Order of two Bloch levels at H in a hexagonal lattice with space group P6̄m2

A particle in the infinite continuum has H = −∇² + V, with

V = 0.3 C₁ − 0.2 C₂ − 0.2 C₃
C₁ = cos x + cos y + cos(x − y)
C₂ = sin x − sin y − sin(x − y)
C₃ = [cos x + cos y + cos(x − y)] cos z

The coordinates are the phases bᵢ·r of the cell's reciprocal basis, so ∇² = ∂x² + ∂x∂y + ∂y² + 1.5∂z², with energies in units of ħ²b₁²/2m. Reciprocal vectors G = (h, j, l) have integer entries, and |G|² = h² + hj + j² + 1.5l².

At Bloch vectors ±k, with k = (1/3, 1/3, 1/2), sector A is even under (x, y, z) → (−x + y, −x, −z) and (−x + y, y, z). Sector B is even under (−y, −x, −z), and odd under (−x + y, y, z). Bound their lowest levels, E_A and E_B, and Δ = E_B − E_A.

Bounds are rounded outwards (lower ones down, upper ones up). Percentages, and bounds on Δ for this V, come from the printed numbers.

Term by term V ≥ −(0.3×3 + 0.2×3 + 0.2×3) = −2.1, and subdividing the cell proves V ≥ v = −1.27.

Sector A has symmetrized waves of kinetic energy 17/24, 41/24, 65/24, …, of which ten are needed.

function | kinetic energy t | mean square
f₁ = [cos(2x/3 − y/3) + cos(x/3 − 2y/3) + cos(x/3 + y/3)] cos(z/2) | 17/24 | 3/4
f₂ = [cos(4x/3 − 2y/3) + cos(2x/3 − 4y/3) + cos(2x/3 + 2y/3)] cos(z/2) | 41/24 | 3/4
f₃ = [cos(5x/3 − 4y/3) + cos(5x/3 − y/3) + cos(4x/3 − 5y/3) + cos(4x/3 + y/3) + cos(x/3 − 5y/3) + cos(x/3 + 4y/3)] cos(z/2) | 65/24 | 3/2
f₄ = [sin(5x/3 − 4y/3) − sin(5x/3 − y/3) + sin(4x/3 − 5y/3) − sin(4x/3 + y/3) − sin(x/3 − 5y/3) + sin(x/3 + 4y/3)] cos(z/2) | 65/24 | 3/2
f₅ = [cos(2x/3 − y/3) + cos(x/3 − 2y/3) + cos(x/3 + y/3)] cos(3z/2) | 89/24 | 3/4
f₆ = [cos(7x/3 − 5y/3) + cos(7x/3 − 2y/3) + cos(5x/3 − 7y/3) + cos(5x/3 + 2y/3) + cos(2x/3 − 7y/3) + cos(2x/3 + 5y/3)] cos(z/2) | 113/24 | 3/2
f₇ = [sin(7x/3 − 5y/3) − sin(7x/3 − 2y/3) + sin(5x/3 − 7y/3) − sin(5x/3 + 2y/3) − sin(2x/3 − 7y/3) + sin(2x/3 + 5y/3)] cos(z/2) | 113/24 | 3/2
f₈ = [cos(4x/3 − 2y/3) + cos(2x/3 − 4y/3) + cos(2x/3 + 2y/3)] cos(3z/2) | 113/24 | 3/4
f₉ = [cos(5x/3 − 4y/3) + cos(5x/3 − y/3) + cos(4x/3 − 5y/3) + cos(4x/3 + y/3) + cos(x/3 − 5y/3) + cos(x/3 + 4y/3)] cos(3z/2) | 137/24 | 3/2
f₁₀ = [cos(7x/3 − 5y/3) + cos(7x/3 − 2y/3) + cos(5x/3 − 7y/3) + cos(5x/3 + 2y/3) + cos(2x/3 − 7y/3) + cos(2x/3 + 5y/3)] cos(3z/2) | 185/24 | 3/2

C₁f₁ = f₁ + f₂ + (1/2) f₃
C₂f₁ = −(1/2) f₄
C₃f₁ = (1/2) f₁ + (1/2) f₂ + (1/4) f₃ + (1/2) f₅ + (1/2) f₈ + (1/4) f₉
Vf₁ = 0.2 f₁ + 0.2 f₂ + 0.1 f₃ + 0.1 f₄ − 0.1 f₅ − 0.1 f₈ − 0.05 f₉
C₁f₂ = f₁ + (1/2) f₃ + (1/2) f₆
C₂f₂ = (1/2) f₄ − (1/2) f₇
C₃f₂ = (1/2) f₁ + (1/4) f₃ + (1/2) f₅ + (1/4) f₆ + (1/4) f₉ + (1/4) f₁₀
Vf₂ = 0.2 f₁ + 0.1 f₃ − 0.1 f₄ − 0.1 f₅ + 0.1 f₆ + 0.1 f₇ − 0.05 f₉ − 0.05 f₁₀

So f₁ has energy θ = 17/24 + 0.2 = 109/120, and squared couplings (after normalization) w₂ = 0.2² = 0.04, w₃ = 0.1²×2 = 0.02, w₄ = 0.1²×2 = 0.02, w₅ = 0.1² = 0.01, w₈ = 0.1² = 0.01 and w₉ = 0.05²×2 = 0.005. Orthogonal to f₁ and f₂, H ≥ t + v ≥ 65/24 − 1.27 = 863/600. So E = 0.79 is a lower bound if the Schur complement of H − E on f₁ and f₂ is nonnegative. Each other function lowers that by at most the product of its couplings over t + v − E, which leaves 3/4 × [[a, b], [b, c]], with
a = 71/600 − 0.04/(389/600) − 0.01/(989/600) − 0.01/(1589/600) − 0.005/(2189/600) ≥ 0.0454
c = 551/600 − 0.04/(389/600) − 0.01/(989/600) − 0.04/(1589/600) − 0.005/(2189/600) − 0.005/(3389/600) ≥ 0.8332
|b| = |0.2 − 0.01/(989/600) − 0.005/(2189/600)| ≤ 0.1926
As a > 0 and ac ≥ b², E_A ≥ 0.79. From above, f₁ + u f₂ has energy (109/120 + 0.4 u + (41/24) u²)/(1 + u²), and u = −0.24 gives E_A ≤ 0.862.

Sector B starts at t = 17/24, 41/24, 65/24, …, of which ten are needed.

function | t | mean square
g₁ = [sin(2x/3 − y/3) − sin(x/3 − 2y/3) − sin(x/3 + y/3)] sin(z/2) | 17/24 | 3/4
g₂ = [sin(4x/3 − 2y/3) − sin(2x/3 − 4y/3) − sin(2x/3 + 2y/3)] sin(z/2) | 41/24 | 3/4
g₃ = [sin(5x/3 − 4y/3) + sin(5x/3 − y/3) − sin(4x/3 − 5y/3) − sin(4x/3 + y/3) − sin(x/3 − 5y/3) − sin(x/3 + 4y/3)] sin(z/2) | 65/24 | 3/2
g₄ = [cos(5x/3 − 4y/3) − cos(5x/3 − y/3) − cos(4x/3 − 5y/3) + cos(4x/3 + y/3) + cos(x/3 − 5y/3) − cos(x/3 + 4y/3)] sin(z/2) | 65/24 | 3/2
g₅ = [sin(2x/3 − y/3) − sin(x/3 − 2y/3) − sin(x/3 + y/3)] sin(3z/2) | 89/24 | 3/4
g₆ = [sin(7x/3 − 5y/3) + sin(7x/3 − 2y/3) − sin(5x/3 − 7y/3) − sin(5x/3 + 2y/3) − sin(2x/3 − 7y/3) − sin(2x/3 + 5y/3)] sin(z/2) | 113/24 | 3/2
g₇ = [cos(7x/3 − 5y/3) − cos(7x/3 − 2y/3) − cos(5x/3 − 7y/3) + cos(5x/3 + 2y/3) + cos(2x/3 − 7y/3) − cos(2x/3 + 5y/3)] sin(z/2) | 113/24 | 3/2
g₈ = [sin(4x/3 − 2y/3) − sin(2x/3 − 4y/3) − sin(2x/3 + 2y/3)] sin(3z/2) | 113/24 | 3/4
g₉ = [sin(5x/3 − 4y/3) + sin(5x/3 − y/3) − sin(4x/3 − 5y/3) − sin(4x/3 + y/3) − sin(x/3 − 5y/3) − sin(x/3 + 4y/3)] sin(3z/2) | 137/24 | 3/2
g₁₀ = [sin(7x/3 − 5y/3) + sin(7x/3 − 2y/3) − sin(5x/3 − 7y/3) − sin(5x/3 + 2y/3) − sin(2x/3 − 7y/3) − sin(2x/3 + 5y/3)] sin(3z/2) | 185/24 | 3/2

C₁g₁ = g₁ − g₂ + (1/2) g₃
C₂g₁ = (1/2) g₄
C₃g₁ = −(1/2) g₁ + (1/2) g₂ − (1/4) g₃ + (1/2) g₅ − (1/2) g₈ + (1/4) g₉
Vg₁ = 0.4 g₁ − 0.4 g₂ + 0.2 g₃ − 0.1 g₄ − 0.1 g₅ + 0.1 g₈ − 0.05 g₉
C₁g₂ = −g₁ − (1/2) g₃ + (1/2) g₆
C₂g₂ = (1/2) g₄ + (1/2) g₇
C₃g₂ = (1/2) g₁ + (1/4) g₃ − (1/2) g₅ − (1/4) g₆ − (1/4) g₉ + (1/4) g₁₀
Vg₂ = −0.4 g₁ − 0.2 g₃ − 0.1 g₄ + 0.1 g₅ + 0.2 g₆ − 0.1 g₇ + 0.05 g₉ − 0.05 g₁₀

Here θ = 17/24 + 0.4 = 133/120, and w₂ = 0.4² = 0.16, w₃ = 0.2²×2 = 0.08, w₄ = 0.1²×2 = 0.02, w₅ = 0.1² = 0.01, w₈ = 0.1² = 0.01 and w₉ = 0.05²×2 = 0.005. Keeping g₁ and g₂, with E = 0.81 below 65/24 − 1.27:
a = 179/600 − 0.1/(377/600) − 0.01/(977/600) − 0.01/(1577/600) − 0.005/(2177/600) ≥ 0.1278
c = 539/600 − 0.1/(377/600) − 0.01/(977/600) − 0.1/(1577/600) − 0.005/(2177/600) − 0.005/(3377/600) ≥ 0.6927
|b| = |−0.4 + 0.06/(377/600) + 0.01/(977/600) + 0.005/(2177/600)| ≤ 0.297
As a > 0 and ac ≥ b², E_B ≥ 0.81. From above, g₁ + u g₂ has energy (133/120 − 0.8 u + (41/24) u²)/(1 + u²), and u = 0.5 gives E_B ≤ 0.909.

So far −0.052 ≤ Δ ≤ 0.119, which leaves the order open. Now let P project on a sector's n functions of least kinetic energy, listed above or not. Ritz's upper bound ignores the rest. Schur's lower bound keeps the couplings to them, but lowers V to −1.27 among them. Aronszajn's lowers W = V + 1.27 ≥ 0 to WP(PWP)⁻¹PW, and also bounds the second level, which Temple's inequality needs.

sector | n | Ritz (upper) | Schur | Aronszajn | Temple | (upper − best lower)/splitting | time
A | 1 | 0.91 | 0.35 | 0.38 | no bound | 1605% | 5 ms
A | 4 | 0.8381 | 0.8293 | 0.8294 | 0.8134 | 26% | 5 ms
A | 11 | 0.83317 | 0.83295 | 0.83295 | 0.83185 | 0.67% | 5 ms
A | 25 | 0.8329946 | 0.8329926 | 0.8329926 | 0.8329722 | 0.0061% | 7 ms
A | 60 | 0.83299291 | 0.83299290 | 0.83299290 | 0.83299289 | 3.0×10⁻⁵% | 12 ms
B | 1 | 1.11 | 0.23 | 0.32 | no bound | 2393% | 5 ms
B | 4 | 0.877 | 0.860 | 0.861 | 0.828 | 48% | 5 ms
B | 11 | 0.86649 | 0.86589 | 0.86591 | 0.86297 | 1.8% | 6 ms
B | 25 | 0.8660102 | 0.8660063 | 0.8660063 | 0.8659661 | 0.012% | 7 ms
B | 60 | 0.86600676 | 0.86600675 | 0.86600675 | 0.86600674 | 3.0×10⁻⁵% | 12 ms

Hence 0.03301384 ≤ Δ ≤ 0.03301386, and A is lower. Among all the levels at this k (uncertified), E_A is band 5 and E_B is band 6.

First-order perturbation theory gives Δ = 0.2. Second order gives 109/120 − 0.04/1 − 0.04/2 − 0.01/3 − 0.01/4 − 0.005/5 ≈ 0.8415 for A, which is provably too high, by about 26% of |Δ|. For B it gives 133/120 − 0.16/1 − 0.1/2 − 0.01/3 − 0.01/4 − 0.005/5 ≈ 0.8915, which is provably too high, by about 77% of |Δ|.

With λV in place of V, the two unrounded second-order sums predict Δ ≈ 0.2 λ − 0.15 λ².

λ | predicted | certified Δ
−1 | −0.350 | [−0.315, −0.314]
0.25 | 0.0406 | [0.0401, 0.0402]
0.5 | 0.0625 | [0.0588, 0.0589]
1 | 0.0500 | [0.0330, 0.0331]
2 | −0.200 | [−0.163, −0.162]
4 | −1.60 | [−0.623, −0.622]

By continuity the two levels cross between λ = 1 and 2.